Finite-size gap criteria for a 6-state chain with a matrix-product ground state

On an infinite chain with the states |0⟩, |1⟩, |2⟩, |3⟩, |4⟩, |5⟩, Ω has amplitudes ⋯A(s₁)A(s₂)⋯, where
A(0) = [[0,2,0], [0,0,1], [0,0,0]]
A(1) = [[0,0,0], [1,0,0], [0,0,0]]
A(2) = [[1,0,0], [0,1,0], [0,0,2]]
A(3) = [[1,0,0], [0,2,0], [0,0,1]]
A(4) = [[0,0,2], [0,0,0], [0,0,0]]
A(5) = [[0,0,0], [0,0,0], [1,0,0]]
In H = Σhᵢ, each h projects 2 adjacent sites on the kernel of their density matrix in Ω. Bound the bulk gap Δ.

All bounds are rounded outwards (lower ones down, upper ones up). The percentage width comes from the printed bounds, as does the factor after “at least”, which is rounded down.

The entries of A(s₁)A(s₂) give the 2-site states that occur in Ω:
(1,1): 2|01⟩ + |22⟩ + |23⟩ + |32⟩ + |33⟩ + 2|45⟩
(1,2): 2|02⟩ + 4|03⟩ + 2|20⟩ + 2|30⟩
(1,3): 2|00⟩ + 2|24⟩ + 2|34⟩ + 4|42⟩ + 2|43⟩
(2,1): |05⟩ + |12⟩ + |13⟩ + |21⟩ + 2|31⟩
(2,2): 2|10⟩ + |22⟩ + 2|23⟩ + 2|32⟩ + 4|33⟩
(2,3): 2|02⟩ + |03⟩ + 2|14⟩ + |20⟩ + 2|30⟩
(3,1): 2|25⟩ + |35⟩ + |52⟩ + |53⟩
(3,2): 2|50⟩
(3,3): 4|22⟩ + 2|23⟩ + 2|32⟩ + |33⟩ + 2|54⟩
They span 9 of 36 dimensions. Products of length 2 span all 3×3 matrices and 3 sites have exactly 9 zero-energy states. So on any longer stretch those differ only by their end indices, and Ω is the infinite chain's only one. The range of h is the orthogonal complement, spanned by these orthogonal vectors (squared norms in brackets):
φ₁ = |04⟩ (1); φ₂ = |11⟩ (1); φ₃ = |15⟩ (1); φ₄ = |40⟩ (1); φ₅ = |41⟩ (1); φ₆ = |44⟩ (1); φ₇ = |51⟩ (1); φ₈ = |55⟩ (1)
φ₉ = |00⟩ − |24⟩ (2); φ₁₀ = |34⟩ − |43⟩ (2); φ₁₁ = |00⟩ + |24⟩ − |42⟩ (3); φ₁₂ = |00⟩ + |24⟩ − 3|34⟩ + 2|42⟩ − 3|43⟩ (24)
φ₁₃ = |01⟩ − |45⟩ (2); φ₁₄ = |23⟩ − |32⟩ (2); φ₁₅ = |10⟩ + 2|22⟩ − |23⟩ − |32⟩ − 2|54⟩ (11); φ₁₆ = |01⟩ + 4|10⟩ − 2|23⟩ − 2|32⟩ + |45⟩ + 4|54⟩ (42); φ₁₇ = 20|10⟩ − 4|22⟩ + 13|23⟩ + 13|32⟩ − 22|33⟩ − 7|54⟩ (1287)
φ₁₈ = |02⟩ − |30⟩ (2); φ₁₉ = |02⟩ − |14⟩ − 2|20⟩ + |30⟩ (7); φ₂₀ = |02⟩ − 2|03⟩ − 2|14⟩ + 2|20⟩ + |30⟩ (14)
φ₂₁ = |05⟩ − |12⟩ (2); φ₂₂ = |13⟩ − |21⟩ (2); φ₂₃ = |05⟩ + |12⟩ − |31⟩ (3); φ₂₄ = |05⟩ + |12⟩ − 3|13⟩ − 3|21⟩ + 2|31⟩ (24)
φ₂₅ = |35⟩ − |52⟩ (2); φ₂₆ = |25⟩ − |35⟩ − |52⟩ (3); φ₂₇ = 2|25⟩ + |35⟩ + |52⟩ − 6|53⟩ (42)

H² is H plus anticommutators, and only those of overlapping terms can be negative. Projectors obey {h₁,h₂} ≥ −c(h₁ + h₂), where c² is the largest eigenvalue x < 1 of h₁h₂. Its distinct blocks with such an x above 0, with the inner products of the unnormalized vectors:
On the 15 states connected to |000⟩ h₁ and h₂ have ranks 12 and 12; (x − 1)⁹(3136x² − 1113x + 90) = 0; x = 0.230
On the 32 states connected to |001⟩ h₁ and h₂ have ranks 23 and 22; x = 0.493
On the 26 states connected to |002⟩ h₁ and h₂ have ranks 19 and 19; x = 0.471
φ₄|0⟩, φ₆|2⟩, φ₆|3⟩, φ₉|4⟩, φ₁₀|4⟩, φ₁₁|4⟩, φ₁₂|4⟩ against |0⟩φ₁, |2⟩φ₆, |3⟩φ₆, |4⟩φ₉, |4⟩φ₁₀, |4⟩φ₁₁, |4⟩φ₁₂: [[0,0,0,1,0,1,1], [0,0,0,0,0,−1,2], [0,0,0,0,−1,0,−3], [1,−1,0,0,0,0,0], [0,0,1,0,−1,0,3], [1,1,0,1,0,−1,−1], [1,1,−3,−2,−3,2,11]]; (64x − 9)(x − 1)⁶ = 0; x = 9/64
On the 37 states connected to |005⟩ h₁ and h₂ have ranks 25 and 25; x = 0.381
On the 25 states connected to |011⟩ h₁ and h₂ have ranks 18 and 19; x = 0.370
On the 26 states connected to |015⟩ h₁ and h₂ have ranks 19 and 20; x = 0.525
φ₃|2⟩, φ₃|3⟩, φ₂₁|5⟩, φ₂₂|5⟩, φ₂₃|5⟩, φ₂₄|5⟩ against |2⟩φ₃, |3⟩φ₃, |0⟩φ₈, |1⟩φ₂₅, |1⟩φ₂₆, |1⟩φ₂₇: [[0,0,0,−1,−1,1], [0,0,0,0,0,−6], [0,0,1,0,−1,−2], [−1,0,0,1,−1,1], [0,−1,1,0,1,2], [−3,2,1,−3,4,−1]]; (56x − 9)(x − 1)⁵ = 0; x = 9/56
φ₇|4⟩, φ₂₅|0⟩, φ₂₆|0⟩, φ₂₇|0⟩ against |5⟩φ₁₈, |5⟩φ₁₉, |5⟩φ₂₀: [[0,−1,−2], [0,2,−2], [0,2,−2], [6,−8,−4]]; (x − 1)(343x² − 280x + 45) = 0; x = (20 + √85)/49
φ₇|2⟩, φ₇|3⟩, φ₂₅|1⟩, φ₂₆|1⟩, φ₂₇|1⟩ against |2⟩φ₇, |3⟩φ₇, |5⟩φ₂₁, |5⟩φ₂₂, |5⟩φ₂₃, |5⟩φ₂₄: [[0,0,−1,0,1,1], [0,0,0,1,0,−3], [0,1,0,1,0,3], [1,−1,0,1,0,3], [2,1,0,−1,6,−15]]; (7x − 2)(x − 1)⁴ = 0; x = 2/7
φ₈|2⟩, φ₈|3⟩, φ₂₅|5⟩, φ₂₆|5⟩, φ₂₇|5⟩ against |2⟩φ₈, |3⟩φ₈, |5⟩φ₂₅, |5⟩φ₂₆, |5⟩φ₂₇: [[0,0,−1,−1,1], [0,0,0,0,−6], [0,1,0,−1,−2], [1,−1,0,−1,−2], [2,1,−6,7,−4]]; (49x − 9)(x − 1)⁴ = 0; x = 9/49
So c ≤ 0.773: H² ≥ (1 − 2c)H has coefficient −0.546 and fails.

Finite-size criteria. Let εₘ be the least nonzero level of m consecutive terms. Here ε₃ ≥ 0.1854, so for weights wⱼ the translates of (Σwⱼhⱼ)² sum to at least ε₃(Σwⱼ)²H/3, by Cauchy–Schwarz. That sum counts the products of terms n apart with weight qₙ = Σwⱼwⱼ₊ₙ. Compared with q₁H², it lacks only products of commuting terms, which are ≥ 0, and h² = h bounds its excess.
Knabe's flat weights: w = (1, 1, 1), q = (3, 2, 1), so 2H² + H ≥ (3²/3)·0.1854H, which is empty unless ε₃ > 1/3.
Gosset and Mozgunov's j(m + 1 − j): w = (3, 4, 3), q = (34, 24, 9), so 24H² + 10H ≥ (10²/3)·0.1854H, which is empty unless ε₃ > 3/10.

The transfer map E(X) = ΣA(s)XA(s)ᵀ is [[2,4,4], [1,5,1], [1,0,5]] on X₁₁,X₂₂,X₃₃, [[3,2], [0,4]] on X₁₂,X₂₃ (likewise transposed) and 3 on X₁₃ (likewise transposed). From (x − 3)⁴(x − 4)²(x − 7)(x² − 5x + 2) = 0 its top eigenvalue is λ = 7, with left eigenvector L = diag(1, 2, 3) and right R = diag(4, 3, 2). The next in modulus is 4.562, so the correlation length is 2.34.

Upper bound. Superpose, with phases zˣ = e^(ikx), the states in which site x has B in place of A, where B(0) = 2e₁₂, B(1) = 0, B(2) = e₂₂ − 2e₃₃, B(3) = 2e₂₂ − e₃₃, B(4) = 0, B(5) = −e₃₁ in matrix units eᵢⱼ. A term of H feels only the copies with B under it, and each φ with N ≠ 0 contributes:
φ | N = ⟨φ|BA + zAB⟩ | tr(N†LNR)/‖φ‖²
φ₉ | 2e₁₃ | 4
φ₁₀ | 2ze₁₃ | 4
φ₁₁ | (2+4z)e₁₃ | 40/3 + (32/3) cos k
φ₁₂ | (2−2z)e₁₃ | 2/3 − (2/3) cos k
φ₁₃ | (2+2z)e₁₁ | 16 + 16 cos k
φ₁₅ | −2e₂₂ − 4ze₃₃ | 120/11
φ₁₆ | (2−2z)e₁₁ − 8e₂₂ + 8ze₃₃ | 400/21 − (16/21) cos k
φ₁₇ | −40e₂₂ − 14ze₃₃ | 3592/429
φ₁₈ | 2e₁₂ + (−2−2z)e₂₃ | 22 + 16 cos k
φ₁₉ | 2e₁₂ − 2ze₂₃ | 4
φ₂₀ | −6e₁₂ + 4e₂₃ | 86/7
φ₂₁ | −ze₂₁ | 4
φ₂₂ | −e₂₁ | 4
φ₂₃ | (−2−z)e₂₁ | 40/3 + (32/3) cos k
φ₂₄ | (1−z)e₂₁ | 2/3 − (2/3) cos k
φ₂₅ | −ze₃₁ | 6
φ₂₆ | −ze₃₁ | 4
φ₂₇ | −5ze₃₁ | 50/7
The sum 13992/91 + (1076/21) cos k, over λ²tr(LR) = 784, is the energy per site: 0.2615 at k = 0. Copies 0,1,2,3 sites apart overlap by 3/4, 24/49, 113/343, 517/2401, and the Fourier sum of all overlaps is the squared norm per site, 29/8. So Δ ≤ 0.0722. The single mode Σₓe^(ikx)(Oₓ − ⟨O⟩)Ω with O = |3⟩⟨0| and k = 0 gives 0.442. Optimizing B on 1, 2 sites (45, 270 parameters, 0.2 s) gives Δ ≤ 0.0709, 0.0673 at k = 0.

The lower bounds from each length follow, but no length makes a finite-size criterion positive. A semidefinite program also finds a γ for which H² − γH splits into positive m-term pieces and positive distant products, so Δ ≥ γ.
m | largest matrix | εₘ ≥ | unknowns in the program | γ | seconds
2 | 37 | 0.2277 | 55 | fails (≈ −0.17) | 0.09
3 | 192 | 0.1854 | 2284 | 0.0315 | 6

So 0.0315 ≤ Δ ≤ 0.0673, a width of 53% of the upper bound. The level ε₃ exceeds Δ by a factor of at least 2.7.